Two equal rooms joined by two doors

The hard box 0 < x < 8, 0 < y < 5 has a thin hard wall at x = 4, open for 1 < y < 2 and 3 < y < 4. Bound the lowest levels of the continuum −∇².

Bounds, including those on the lowest level's shift, are rounded outwards (lower ones down, upper ones up). Gaps and the shift come from the printed numbers.

Without the wall, the first levels are 89π²/1600 = 0.5490 and 41π²/400 = 1.011634. With the doors shut, the first is 41π²/400 = 1.011634. At energy E, the mode sin qy with q = mπ/5 has κ = √(q² − E), and with unit value at the wall and zero at both ends, its slope drops there by D = 2κ coth 4κ.

Weinstein's method lowers the levels by relaxing ψ = 0 on the wall to the single condition ∫gψ dy = 0. Take g = 2 on (0, 0.75), 9 on (0.75, 1), 12 on (2, 2.25), 6 on (2.25, 2.75), 12 on (2.75, 3), 9 on (4, 4.25) and 2 on (4.25, 5), so that G = ∫g sin qy dy = [2 + 7 cos(3q/4) − 9 cos(q) + 12 cos(2q) − 6 cos(9q/4) + 6 cos(11q/4) − 12 cos(3q) + 9 cos(4q) − 7 cos(17q/4) − 2 cos(5q)]/q. At E = 0.934:

m | κ | D | G | G²/D ≤
1 | 0.734313i | −7.087 | 11.859 | −19.84
3 | 1.6184 | 3.237 | −1.176 | 0.43
5 | 2.989 | 5.978 | 8.790 | 12.93
7 | 4.2907 | 8.581 | −2.953 | 1.02
9 | 5.572 | 11.14 | −3.776 | 1.28
11 | 6.844 | 13.69 | 2.179 | 0.35
13 | 8.111 | 16.22 | −0.823 | 0.05
15 | 9.375 | 18.75 | 6.831 | 2.49
17 | 10.64 | 21.28 | −1.638 | 0.13
19 | 11.90 | 23.80 | −1.151 | 0.06

The modes that the table skips have G = 0. The later terms add at most 0.92, for a total of at most −0.18. A negative total means that the constraint removes the one level below E, so λ₁ ≥ 0.934. From above, let ψ solve −∇²ψ = Eψ in each room. Across the doors it is piecewise linear, with 0 at the ends and 1 at 1.5 and 1 at 3.5. Its transform is F = [−2 sin(q) + 4 sin(3q/2) − 2 sin(2q) − 2 sin(3q) + 4 sin(7q/2) − 2 sin(4q)]/q². At E = 0.964:

m | κ | D | F | F²D ≤
1 | 0.754464i | −12.132 | 0.8024 | −7.811
3 | 1.609 | 3.218 | 0.2868 | 0.265
5 | 2.984 | 5.968 | −0.8106 | 3.922
7 | 4.287 | 8.574 | 0.203 | 0.354
9 | 5.569 | 11.138 | 0.3949 | 1.737
11 | 6.8414 | 13.683 | −0.26435 | 0.957
13 | 8.109 | 16.22 | −0.059 | 0.057
15 | 9.373 | 18.75 | 0.0901 | 0.153
17 | 10.636 | 21.27 | −0.009 | 0.002
19 | 11.90 | 23.80 | −0.002 | 0.001

The modes that the table skips have F = 0. The later terms add at most 0.210, for a total of at most −0.153. This has the sign of ∫|∇ψ|² − Eψ², so λ₁ ≤ 0.964. With several functions of each kind the sums become matrices, whose negative eigenvalues count the levels. The first row below starts afresh, with a constant g on each piece of wall and a single hat function in each door, and later rows subdivide these, most finely near the wall's tips. Levels that the first row already fixes to within 0.05% are left out.

functions g, ψ | λ₁ | λ₃ | λ₅ | λ₁'s gap/shift | time
3, 2 | 0.917 to 0.964 | 1.98 to 2.13 | 2.47 to 2.66 | 69% | 0.1 s
10, 6 | 0.935 to 0.953 | 2.079 to 2.107 | 2.546 to 2.614 | 26% | 0.1 s
20, 14 | 0.9413 to 0.9456 | 2.089 to 2.097 | 2.569 to 2.587 | 6.3% | 0.2 s
44, 34 | 0.94323 to 0.94356 | 2.092 to 2.094 | 2.577 to 2.579 | 0.48% | 0.4 s

The shift of λ₁ from the shut room is 0.06807 to 0.06841, and the table divides by the first. This shift is also the splitting from the lowest odd state, since that ignores the doors.